A pseudospin-5/2 Bose gas with collision energies 0, 1, 4: bounds for all particle numbers

N bosons share the 6 states of a pseudospin f = 5/2, such as the lowest Landau level of a sphere with 5 vortices. With n_F the number of pairs of total spin F = 1, 3, 5,
H = n₃ + 4 n₅.
Bound the ground-state energy E_N for every N, and the energy per pair e = lim 2E_N/N².

After allowing for any numerical error, bounds are rounded outwards (lower ones down, upper ones up). Gaps and percentages come from the printed numbers.

The energy per pair is linear in the fractions x_F of pairs with each F, and any condensate bounds it from above. In one Zeeman state the x_F are squared Clebsch–Gordan coefficients, and the energies are about 4 for |5/2⟩, 2.667 for |3/2⟩ and 2.171 for |1/2⟩. The lowest has x = (9/35, 4/15, 10/21). Among all superpositions of two Zeeman states, the following have the two lowest interior minima. The state √p |3/2⟩ + √(1 − p) |−3/2⟩ has (8/3) p² + (8/3) (1 − p)² + (281/105) p(1 − p), which is 841/420 ≤ 2.0024 at p = 1/2. The state √p |5/2⟩ + √(1 − p) |−3/2⟩ has 4 p² + (8/3) (1 − p)² + (12/7) p(1 − p), which is 365/182 ≤ 2.0055 at p = 19/52. A search over all 6 amplitudes finds nothing below the best of these, so e ≤ 2.0024, with x ≈ (0.129, 0.494, 0.377).

For k = 1, …, 5, the rank-k multipole's square, N + 2 Σ R_k(F) n_F with the 6j symbol R_k(F) = 6{5/2 5/2 F; 5/2 5/2 k}, isn't negative. So G_k = Σ R_k(F) x_F ≥ −1/(N − 1), which tends to 0. Minimizing over the x_F under such conditions bounds e from below. Start from e ≥ 0 at x₁ = 1, and each time impose the violated one that gains most.
1. G₁ = (−31 x₁ − 11 x₃ + 25 x₅)/35 is −31/35 there. Imposing G₁ ≥ 0 gives e ≥ 1.9166, at x₃ = 25/36 and x₅ = 11/36. In its place, G₃ (which was −0.31) would give 0.4551 and G₄ (which was −0.14) would give 0.2400.
2. G₂ = (46 x₁ − 29 x₃ + 25 x₅)/70 is −5/28 there. Imposing G₂ ≥ 0 gives e ≥ 1.9960, at x₁ = 5/42, x₃ = 55/108 and x₅ = 281/756.
All 5 now hold. As Σ x_F = 1,
x₃ + 4 x₅ = 503/252 + (31/12) G₁ + (4/9) G₂,
so for every N, (503/252) N(N − 1) − (109/36) N ≤ 2E_N ≤ (841/420) N(N − 1).

Unrounded, the best condensate has G₁ = 0, G₂ ≈ 0.014, G₃ ≈ 0.19, G₄ ≈ 0.21, G₅ ≈ 0.15. With its energy rounded up to 2.0024, the excess of 0.0064 over 1.996 comes from the certificate's terms (multiplier times value in the unrounded state), led by (4/9)·0.0143 for G₂ (99%). The other 1% is rounding.

Any q of the bosons have at least the q-particle ground energy, so that energy per pair also bounds e. It can be taken for the plain H, or after subtracting the best multiples of the G_k.
q | levels | e ≥, plain | e ≥, with G_k | gap | time
2 | 3 | 0.0000 | 1.9960 | 1.5% | <1 ms
3 | 6 | 0.7999 | 1.9960 | 1.5% | 0.1 s
4 | 12 | 1.2315 | 1.9960 | 1.5% | 50 ms
6 | 32 | 1.4756 | 1.9960 | 1.5% | 50 ms
8 | 73 | 1.6004 | 1.9960 | 1.5% | 60 ms
12 | 252 | 1.7620 | 1.9960 | 1.5% | 0.1 s
Gaps are shares of 17/7 − 2.0024, the gain over the mean pair energy. So 1.9960 ≤ e ≤ 2.0024. With the energy capped at that upper bound, the linear program proves that the optimal condensate has 0.117 ≤ x₁ ≤ 0.129 and a spin per boson, √(8.75 G₁), of at most 0.15.

At finite N, the bounds on E_N are:
N | ≥ (same certificate) | ≥ (linear program at this N) | ≤ (diagonalization) | ≤ (condensate)
9 | 58.2 | 58.2 | 60.5 | 72.1
12 | 113.5 | 113.5 | 116.3 | 132.2
16 | 215.3 | 215.3 | 217.9 | 240.3
24 | 514.5 | 514.5 | 519.3 | 552.7
40 | 1496.3 | 1496.3 | 1506.5 | 1561.9